The anatomy of a DQG certificate for H₃SiBH, (7e, 8o)

The model geometry is Cs, with these bond lengths in Å: B–Si 1.98; B–H1 1.20; Si–H2, Si–H4 1.49; Si–H3 1.50. Angles: H3–Si–B 118°, H2–Si–B 108°, H1–B–Si 143°. Dihedrals: H2–Si–B–H1 122°, H3–Si–B–H1 0°. H is the Coulomb Hamiltonian of 7 electrons in the 8 natural orbitals of a ²A′ CASSCF/cc-pVDZ solution, with 8 inner orbitals (7 a′, 1 a″) kept full. This finite model is defined by its integrals in double precision, and its lower bounds say nothing about the continuum.

Orbitals (Cs labels; main atomic weights; outer means beyond the valence shells):
1 (a′): σ(Si–H2, Si–H4); H2/H4 1s 52%, Si 3p 28%
2 (a″): σ(Si–H2, Si–H4); H2/H4 1s 57%, Si 3p 41%
3 (a′): σ(B–H1); H1 1s 48%, B 2p 31%
4 (a′): on B; B 2p 83%, B 2s 11%
5 (a′): σ*(Si–H2, Si–H4); H2/H4 1s 40%, Si 3s 26%, Si 3p 17%
6 (a″): σ*(Si–H2, Si–H4); Si 3p 47%, H2/H4 1s 40%
7 (a′): σ*(B–H1); H1 1s 43%, B 2p 25%
8 (a″): partly outer

The determinant Φ with occupations |22210000⟩ and unpaired spins up lies at −315.8449 hartree. E is H's lowest doublet eigenvalue, in millihartree (mEh) from there, and −E will be called the correlation energy. Which spin and symmetry blocks of the D, Q and G conditions carry the lower bound, and which squares hold its slack?

Energy bounds are rounded outwards (lower ones down, upper ones up). The gaps and percentages that follow come from the printed numbers, except the channels' shares in Φ and Ψ, which are rounded to add up to 100%.

⟨H⟩ is linear in the one- and two-electron density matrices (the moments), so its minimum under conditions that every state obeys is a lower bound, here certified in interval arithmetic. The minimizing moments are called the optimum. With annihilators a, occupations n = a†a and their total N, ⟨B†B⟩ ≥ 0 for any linear combination B of monomials aa (D), a†a† (Q) or a†a (G). For aaa (T1) or a†aa (T2), the three-electron terms cancel in ⟨B†B + BB†⟩ ≥ 0. T2′ is ⟨B†B + CC†⟩ ≥ 0, where C is of type a†aa and B adds single annihilators to it. The moments are averaged over the doublet (Φ's and Ψ's below, too), and obey the sum rules ⟨S²⟩ = 3/4 and ⟨X(N − 7)⟩ = 0 for X = 1 or a†a. So the 7 electrons form 15/2 singlet and 27/2 triplet pairs, and the 9 holes 12 and 24. The singlet operators are P(p,q) = (a_p↑a_q↓ + a_q↑a_p↓)/√2, P(p,p) = a_p↑a_p↓ and C(p,q) = (a†_p↑a_q↑ + a†_p↓a_q↓)/√2, and the triplets are represented by R(p,q) = a_p↑a_q↑ and M(p,q) = a†_p↑a_q↓. Each condition thus splits into a singlet and a triplet channel, which are matrices with a row for each operator.

Full CI (1,182 ²A′ functions) gives a state Ψ with the leading weights |22210000⟩ 0.967, |11211100⟩ 0.0080, |22010020⟩ 0.0054, |22010002⟩ 0.0040, |20210200⟩ 0.0033, |20212000⟩ 0.0026 and occupations 1.982, 1.978, 1.974, 1.000, 0.022, 0.019, 0.016, 0.009. Ψ proves E ≤ −48.5126 and is numerically exact, so a lower bound's gap to that is its own slack. DQG gives E ≥ −51.52 in 0.4 s, a gap of 3.0074 mEh, or 6.2% of the correlation energy.

The multipliers found write H − L = Σ w B†B, with L the bound and w ≥ 0 in mEh, up to the sum rules and the spin average. So in Φ the squares add up to −L = 51.52 mEh. These are the largest, with the leading terms of each normalized B (all such details are uncertified).
block | terms of B that annihilate Φ | its other terms | w | ⟨B†B⟩ in Φ | product
G triplet A′ | 0.90 M(3,7) − 0.35 M(3,5) + … | −0.08 M(7,3) − 0.04 M(4,4) + 0.03 M(5,3) − 0.02 M(7,4) + 0.02 M(4,3) + … | 1111 | 0.0087 | 9.67
G triplet A′ | 0.72 M(2,6) − 0.62 M(1,5) − 0.25 M(1,7) + … | −0.08 M(6,2) + 0.08 M(5,1) + 0.03 M(7,1) + … | 586 | 0.013 | 7.62
G singlet A′ | 0.71 C(2,6) − 0.62 C(1,5) − 0.24 C(1,7) + … | −0.08 C(3,3) − 0.07 C(5,1) + 0.07 C(6,2) + 0.07 C(4,4) + 0.03 C(1,1) + … | 460 | 0.012 | 5.52
D singlet A′ | 0.81 P(8,8) − 0.39 P(3,7) + 0.31 P(7,7) + … | 0.09 P(3,3) + … | 559 | 0.0084 | 4.70
That is 53% of the sum.

In Ψ they add up to the gap, and the bound would be exact if every B annihilated Ψ. These are the largest there.
block | terms of B that annihilate Φ | its other terms | w | ⟨B†B⟩ in Ψ | product
G triplet A′ | 0.90 M(3,7) − 0.35 M(3,5) + … | −0.08 M(7,3) − 0.04 M(4,4) + 0.03 M(5,3) − 0.02 M(7,4) + 0.02 M(4,3) + … | 1111 | 0.00029 | 0.322
G singlet A′ | 0.54 C(3,7) − 0.41 C(3,4) − 0.19 C(3,5) + … | 0.63 C(4,4) − 0.15 C(3,3) + … | 189 | 0.0017 | 0.321
G singlet A′ | 0.64 C(3,7) + 0.51 C(3,4) + 0.33 C(4,7) + … | −0.21 C(4,4) + 0.08 C(3,3) − 0.06 C(5,4) + 0.06 C(7,3) + 0.04 C(7,4) + … | 46.8 | 0.0040 | 0.187
G singlet A′ | 0.41 C(8,8) + 0.37 C(7,7) − 0.29 C(5,7) + … | 0.47 C(3,3) − 0.28 C(2,2) − 0.27 C(1,1) + 0.17 C(4,4) + … | 1241 | 0.000098 | 0.122
That is 32% of the sum.

Each channel's share of those two sums, over all its squares before rounding, and the bound without it:
channel | rows | in Φ | in Ψ | E ≥ without it | factor on the gap
D singlet | 36 | 19% | 15% | −56.18 | ×2.55
D triplet | 28 | < 1% | 9% | −51.63 | ×1.04
Q singlet | 36 | 12% | 5% | −53.44 | ×1.64
Q triplet | 28 | < 1% | < 1% | −51.52 | ×1.00
G singlet | 64 | 24% | 40% | −103.9 | ×18.4
G triplet | 64 | 45% | 31% | −60.49 | ×3.98

Without the G singlet, the optimum violates G, for example on orbitals 1 [σ(Si–H2, Si–H4)] and 3 [σ(B–H1)]. Take B₁ = a†₃↑a₁↑ and B₂ = a†₃↓a₁↓.
rounded mean of | Ψ | optimum
B₁†B₁ = n₁↑(1−n₃↑) = n₁↑ − n₁↑n₃↑ | 0.013 | −0.013
B₂†B₂ = n₁↓(1−n₃↓) = n₁↓ − n₁↓n₃↓ | 0.013 | −0.013
B₁†B₂ = a†₁↑a₃↑a†₃↓a₁↓ = −a†₁↑a†₃↓a₃↑a₁↓ | 0.000 | −0.032
The last column's −0.013 for B₁ is already impossible, and the cross term makes it worse. For B = B₁ + B₂, ⟨B†B⟩ = −0.013 − 0.013 − 2×0.032 = −0.090, against 0.026 in Ψ.

Without the G triplet, the optimum violates G, for example on orbital 3 [σ(B–H1)]. For B = a†₃↑a₃↓, B†B = (1−n₃↑)n₃↓ = n₃↓ − n₃↑n₃↓ has the mean 0.001 in Ψ, but −0.010 in that optimum.

Without the D singlet, the optimum violates D, for example on orbitals 4 [on B] and 8 [partly outer]. Take B₁ = a₄↓a₄↑ and B₂ = a₈↓a₈↑.
rounded mean of | Ψ | optimum
B₁†B₁ = n₄↑n₄↓ | 0.000 | 0.003
B₂†B₂ = n₈↑n₈↓ | 0.004 | −0.001
B₁†B₂ = a†₄↑a†₄↓a₈↓a₈↑ | 0.000 | −0.041
The last column's −0.001 for B₂ is already impossible, and the cross term makes it worse. For B = B₁ + B₂, ⟨B†B⟩ = 0.003 − 0.001 − 2×0.041 = −0.080, against 0.004 in Ψ.

Without the Q singlet, the optimum violates Q, for example on orbitals 3 [σ(B–H1)] and 4 [on B]. Take B₁ = a†₃↑a†₃↓ and B₂ = a†₄↑a†₄↓.
rounded mean of | Ψ | optimum
B₁†B₁ = (1−n₃↑)(1−n₃↓) = 1 − n₃↑ − n₃↓ + n₃↑n₃↓ | 0.012 | 0.013
B₂†B₂ = (1−n₄↑)(1−n₄↓) = 1 − n₄↑ − n₄↓ + n₄↑n₄↓ | 0.000 | 0.003
B₁†B₂ = a₃↓a₃↑a†₄↑a†₄↓ = a†₄↑a†₄↓a₃↓a₃↑ | 0.000 | −0.050
In the last column the cross term's size exceeds the Cauchy–Schwarz limit √(0.013×0.003) = 0.006. For B = B₁ + B₂, ⟨B†B⟩ = 0.013 + 0.003 − 2×0.050 = −0.084, against 0.012 in Ψ.

Without the D triplet, the optimum violates D, for example on orbitals 1, 2 [σ(Si–H2, Si–H4)], 3 [σ(B–H1)], 5, 6 [σ*(Si–H2, Si–H4)] and 8 [partly outer]. Take B₁ = a₆↑a₁↑, B₂ = a₅↑a₂↑ and B₃ = a₈↑a₃↑.
rounded mean of | Ψ | optimum
B₁†B₁ = n₁↑n₆↑ | 0.00574 | 0.00632
B₂†B₂ = n₂↑n₅↑ | 0.00607 | 0.00550
B₃†B₃ = n₃↑n₈↑ | 0.00011 | 0.00009
B₁†B₂ = a†₁↑a†₆↑a₅↑a₂↑ | 0.00505 | 0.00536
B₁†B₃ = a†₁↑a†₆↑a₈↑a₃↑ | 0.00011 | 0.00051
B₂†B₃ = a†₂↑a†₅↑a₈↑a₃↑ | −0.00008 | −0.00054
For B = B₁ − B₂ − B₃, the last column gives ⟨B†B⟩ = 0.00632 + 0.00550 + 0.00009 − 2×0.00536 − 2×0.00051 − 2×0.00054 = −0.00091, against 0.00144 in Ψ.

Dropping a single symmetry block of G gives these lower bounds, and factors on the gap.
symmetry | rows | singlet | triplet
A′ | 34 | −100.3 (×17.2) | −59.99 (×3.82)
A″ | 30 | −54.56 (×2.01) | −52.21 (×1.23)

Adding three-index channels to DQG, one at a time:
added | rows | E ≥ | gap closed | seconds
T1 doublet | 168 | −49.590 | 64% | 0.9
T1 quartet | 56 | −51.13 | 13% | 0.3
T2′ doublet | 520 | −48.5325 | 99.3% | 5.6
T2′ quartet | 224 | −49.300 | 74% | 0.7
all four | 968 | −48.5319 | 99.4% | 6.4